Intermediate Hamiltonians for a two-Gaussian nucleon–nucleon potential

In the continuum in three dimensions, H = −41.5∇² + V(r), in MeV and fm, with V(r) = 200e^(−1.5r²) − 180e^(−0.6r²). Bound the lowest level E with ℓ = 0, by splitting off a solvable Coulomb Hamiltonian H₀ and projecting the rest on N functions. Errors, in brackets, are relative to the binding energy.

Bounds are rounded outwards (lower ones down, upper ones up), and the Sturmians' κ and Z in the safe direction. Errors come from the printed numbers.

Write H = H₀ + W with W > 0. By Cauchy–Schwarz, W ≥ Σ|i⟩(B⁻¹)ᵢⱼ⟨j| for any N functions, where Bᵢⱼ = ⟨i|1/W|j⟩. Bazley takes H₀'s lowest eigenstates, so the levels are bounded below by those of an N×N matrix, but capped at the first level of H₀ that is left out. Ritz's upper bound uses ⟨i|W|j⟩ in place of B⁻¹. Integrals and eigenvalues are enclosed in interval arithmetic, and errors are measured from the middle of a validated node count's interval. The tables give that matrix's lowest eigenvalue, the cap, and the resulting bounds.

For ℓ = 0, −4.240 < E < −4.239. The base potential −69/r leaves W = 69/r − 180e^(−0.6r²) + 200e^(−1.5r²). H₀'s levels begin −4761/166, −4761/664 and −529/166, and its first two reduced radial functions are r e^(−69r/83) and (1 − 69r/166)r e^(−69r/166). In the first, ⟨1/W⟩ ≈ 0.0825102, whose inverse 12.1197 replaces ⟨W⟩ ≈ 31.8096. For N = 2, with normalized functions, B ≈ [[0.08251024, 0.004800479], [0.004800479, 0.1085726]] and B⁻¹ ≈ [[12.1510, −0.537248], [−0.537248, 9.23418]].
N | matrix's lowest | cap | lower | Ritz
1 | −16.56 | −4761/664 | −16.6 (292%) | 3.13 (174%)
2 | −16.55 | −529/166 | −16.6 (292%) | −1.11 (74%)
3 | −16.54 | −4761/2656 | −16.6 (292%) | −1.12 (74%)
4 | −16.53 | −4761/4150 | −16.6 (292%) | −1.13 (73%)
6 | −16.53 | −4761/8134 | −16.6 (292%) | −1.14 (73%)

The deeper base −220/r, tuned for N = 6, has the levels −24200/83, −6050/83 and −24200/747. In its lowest state, ⟨1/W⟩ ≈ 0.002993585, whose inverse 334.048 replaces ⟨W⟩ ≈ 564.262. For N = 2, with normalized functions, B ≈ [[0.002993585, −0.001305717], [−0.001305717, 0.01135942]] and B⁻¹ ≈ [[351.679, 40.4241], [40.4241, 92.6792]].
N | matrix's lowest | cap | lower | Ritz
1 | 42.48 | −6050/83 | −72.9 (1620%) | 273 (6540%)
2 | −5.223 | −24200/747 | −32.4 (664%) | −2.10 (50%)
3 | −5.572 | −3025/166 | −18.3 (332%) | −2.95 (30%)
4 | −5.586 | −968/83 | −11.67 (175%) | −3.14 (26%)
6 | −5.587 | −5.95033 | −5.96 (41%) | −3.16 (25%)
The cap sets the lower bound on E at N = 1, 2, 3, 4 and 6.

Bound Coulomb states are not complete, but the Sturmians Sₙ, which are r e^(−κr) times Laguerre polynomials orthonormal in the weight 1/r, are. With a base −Z/r, they make H₀ + 41.5κ² diagonal, with entries 83κ(n + 1) − Z for n = 0, 1, …. Projecting W on Sₙ/r then proves E ≥ −41.5κ² if that diagonal plus B⁻¹ is positive, and no omitted entry is negative. Any Z ≥ 65 keeps W positive, and Z is taken about as large as the omitted entries allow. The Ritz column uses its own κ, at which −41.5κ² is its result. For N = 1, κ = 0.491 and Z = 80 give the entries −39.247 and 1.506, and B⁻¹ ≈ 39.2920 lifts the first to 0.045. For N = 2, κ = 0.416 and Z = 102 give the entries −67.472, −32.944 and 1.584. Then B ≈ [[0.014406047, 0.0027403785], [0.0027403785, 0.011705248]], and the sum [[5.17875, −17.0087], [−17.0087, 56.4698]] has determinant 3.1.
N | κ | Z | lower | Sturmian Ritz | time
1 | 0.491 | 80 | −10.01 (136%) | none found | 0.1 s
2 | 0.416 | 102 | −7.19 (70%) | none found | 0.4 s
3 | 0.38 | 125 | −6.00 (42%) | −2.91 (31%) | 1 s
4 | 0.359 | 148 | −5.35 (26%) | −3.11 (27%) | 1.2 s
6 | 0.337 | 195 | −4.72 (11%) | −3.16 (25%) | 2.1 s
From below, four Sturmians beat the best result with six bound states.